The order of the low levels of H₇⁵⁺ (centred octahedron, R = 1.25 bohr)

Two electrons move in the continuum around fixed nuclei: H(2) and H(3) are the poles of a regular octahedron and H(4), H(5), H(6) and H(7) go round its equator, all at a distance R from H(1) at its centre, where R = 1.25. In atomic units Ĥ = h₁ + h₂ + 1/r₁₂, with h = −∇²/2 − 1/r_H(1) − 1/r_H(2) − 1/r_H(3) − 1/r_H(4) − 1/r_H(5) − 1/r_H(6) − 1/r_H(7). Energies omit the nuclear repulsion, 6·1/1.25 + 12·1/1.7678 + 3·1/2.5 ≈ 12.788. The point group is Oh, with H(1) at (0, 0, 0) and H(2) at (0, 1.25, 0) and the others placed by symmetry. Levels are numbered 1¹A₁g, 2¹A₁g, … in each sector. How much of their order can be proved?

Bounds are rounded outwards (lower ones down, upper ones up). Gaps come from the printed numbers.

The states of h below −1.77 are counted by the eigenvalues above 1 of its Birman–Schwinger kernel. Expanding that in 980 Sturmians, with a bound on the rest, shows that eigenvalue number 14 is at most 0.946, so there are only 13: 2×a₁g + 2×t₁u + eg + t₂g. Gaussian orbitals |i⟩ approximate those, and a₁g + eg + t₂g more allow for correlation. Bounds on their residuals prove h ≥ Σ eᵢ|i⟩⟨i| − 1.77(1 − P), where P projects on all 19. These are the main ones used below, with their radius about the centre of charge, their mean inverse distance from each kind of centre (which shows where they sit) and their e:

orbital | √⟨r²⟩ | ⟨1/r_H(1)⟩ | ⟨1/r_H(2)⟩ | e
1a₁g | 1.02 | 1.46 | 0.78 | −4.987
1t₁u | 1.46 | 0.83 | 0.72 | −3.581
2a₁g | 1.95 | 0.97 | 0.57 | −2.698
1eg | 1.78 | 0.65 | 0.68 | −2.671

Without repulsion a configuration has its bare energy, the sum of its e. A state with an electron outside P is only known to lie above −4.987 − 1.77 = −6.757, a ceiling on every bound from these orbitals. Bazley's projection restores part of the repulsion: by Cauchy–Schwarz, 1/r₁₂ is at least the operator that is (Q r₁₂ Q)⁻¹ on a set Q of configurations and 0 elsewhere, so that replacement lowers every level. Here Q holds all 361 products, and the true Ĥ in the same space gives upper bounds (24 s). Each gap is relative to the level's distance below the one-electron ion at −4.986.

level | leading configuration (uncertified) | its bare energy | lower | upper | gap
1¹A₁g | (1a₁g)² 97% | −4.987 − 4.987 = −9.974 | −9.122 | −9.065 | 1.4%
1³T₁u | 1a₁g 1t₁u 99% | −4.987 − 3.581 = −8.568 | −7.992 | −7.969 | 0.77%
1¹T₁u | 1a₁g 1t₁u 97% | −4.987 − 3.581 = −8.568 | −7.817 | −7.739 | 2.8%
1³A₁g | 1a₁g 2a₁g 99% | −4.987 − 2.698 = −7.685 | −7.172 | −7.145 | 1.3%
1³Eg | 1a₁g 1eg 99% | −4.987 − 2.671 = −7.658 | −7.119 | −7.079 | 1.9%
1¹Eg | 1a₁g 1eg 89% | −4.987 − 2.671 = −7.658 | −7.112 | −7.076 | 1.7%
2¹A₁g | 1a₁g 2a₁g 93% | −4.987 − 2.698 = −7.685 | −7.058 | −6.971 | 4.4%

The same calculation puts every other level at −6.773 or above, so exactly 2·1 + 1·2 + 2·3 + 1·6 + 1·9 = 25 states lie lower, counting each level's spin and spatial degeneracy. The proved order is 1¹A₁g < 1³T₁u < 1¹T₁u < 1³A₁g < {1³Eg, 1¹Eg} < 2¹A₁g, with overlapping enclosures in braces. Repulsion puts 1¹Eg below 2¹A₁g, although 1a₁g 1eg starts 0.027 above 1a₁g 2a₁g.

Separate Temple–Lehmann bounds with correlated Gaussians narrow 1¹A₁g to [−9.074528, −9.074143], 1³T₁u to [−7.972899, −7.972611], 1¹T₁u to [−7.757284, −7.756752] and 2¹A₁g to [−7.020, −6.998].

Where one configuration makes up at least half of both a triplet and a singlet of the same symmetry, the best of these enclosures test Hund's rule. The means are those of the pure configuration in each spin:

configuration | levels | ⟨r₁₂⟩ | ⟨1/r₁₂⟩ | singlet − triplet | lower level
1a₁g 1t₁u | 1³T₁u, 1¹T₁u | 1.86, 1.45 | 0.615, 0.885 | [0.215327, 0.216147] | triplet
1a₁g 2a₁g | 1³A₁g, 2¹A₁g | 2.07, 1.97 | 0.556, 0.769 | [0.125, 0.174] | triplet
1a₁g 1eg | 1³Eg, 1¹Eg | 1.94, 1.90 | 0.589, 0.672 | [−0.033, 0.043] | undecided